Consistent marginals for a spin-½ Heisenberg strip with one site, two triangles and one square per cell

Each site n ∈ ℤ has a spin Sₙ of length ½ (ħ = 1), and

H = Σₙ [Sₙ·Sₙ₊₁ + Sₙ·Sₙ₊₃ + Sₙ·Sₙ₊₄].

Bound the ground-state energy per site, e, by requiring a cluster's density matrix to look translation invariant.

Gaps and percentages come from the printed, rounded numbers.

On S₁…S₅, sharing each term equally among its copies gives

K = (1/4) (S₁·S₂ + S₂·S₃ + S₃·S₄ + S₄·S₅) + (1/2) (S₁·S₄ + S₂·S₅) + S₁·S₅,

whose translates add up to H. The sectors of K begin at −(3 + √26)/8 ≈ −1.0124 for total spin ½ (5 multiplets), −0.643 for 3/2 (4) and 0.75 for 5/2 (1). So e ≥ −1.013 (bounds are verified and rounded outwards). Averaged over translations, the true state has the same reduced density matrix (marginal) on S₁…S₄ and S₂…S₅, and minimizing ⟨K⟩ under that condition raises the bound to −0.75. To see what matters, each row below requires one more operator to have the same mean on all its copies in the cluster. Each was picked for its gain and simplicity, from up to 13 tried at that step.

operator | copies' means in the previous optimal density matrix | e ≥ | part of the full gain so far
Sₙ·Sₙ₊₁ | 0.05, −0.50, −0.50, 0.05 | −0.75 | 100%

The multipliers of these conditions add terms that cancel between translates. Rounded, they give the certificate

K′ = 0.5 S₁·S₂ + 0.5 S₄·S₅ + 0.5 S₁·S₄ + 0.5 S₂·S₅ + S₁·S₅.

The cluster also holds S₃, which this operator leaves free but the sectors count. For total spin 3/2, with S₁ + S₂, S₁ + S₂ + S₃ and S₁ + S₂ + S₃ + S₄ of lengths (0, ½, 1), (1, ½, 1), (1, 3/2, 1) or (1, 3/2, 2), the matrix is [[−1/4, −√3/12, −5√6/48, −√10/16], [−√3/12, 7/12, −7√2/48, −√30/16], [−5√6/48, −7√2/48, 1/6, 0], [−√10/16, −√30/16, 0, −1/2]]. The sectors of K′ begin at −0.75 for total spin ½, −0.75 for 3/2 and 0.75 for 5/2. So e ≥ −0.75.

Matrix-product states of bond dimension χ give e ≤ −0.454 (χ = 2), −0.539 (χ = 4), −0.545 (χ = 8), −0.554 (χ = 16) and −0.557 (χ = 32). The best product state found has −0.342, so the correlation energy is about 0.215. The table's three lower bounds impose no condition, equal means for the terms of H, and equal marginals. The gap from the third to −0.557 is given relative to the correlation energy.

cluster | states | no condition | terms of H | marginals | gap | time
S₁…S₅ | 32 | −1.013 | −0.75 | −0.75 | 90% | 0.03 s
S₁…S₆ | 64 | −0.917 | −0.75 | −0.75 | 90% | 0.03 s
S₁…S₇ | 128 | −0.775 | −0.75 | −0.75 | 90% | 0.04 s
S₁…S₈ | 256 | −0.812 | −0.75001 | −0.75001 | 90% | 0.06 s
S₁…S₉ | 512 | −0.723 | −0.618 | −0.588 | 14% | 0.2 s
S₁…S₁₀ | 1024 | −0.695 | −0.606 | −0.584 | 13% | 3 s

Hence −0.584 ≤ e ≤ −0.557. The lower bound comes from the marginals on S₁…S₁₀, by a separate certificate that is not printed. On S₁…S₁₀, operators outside H close 45% of the gap left at −0.606.

uncertified mean | optimum on 5 spins | on 10 | trial state
Sₙ·Sₙ₊₁ | −0.087 | −0.203 | −0.343
Sₙ·Sₙ₊₃ | −0.133 | −0.109 | −0.098
Sₙ·Sₙ₊₄ | −0.530 | −0.271 | −0.116

The optimum has entropy 3.22 bits on S₁…S₅ but 3.85 on S₁…S₄, a drop that no translation-invariant state can have. On S₁…S₁₀ the drop is 0.31 bits.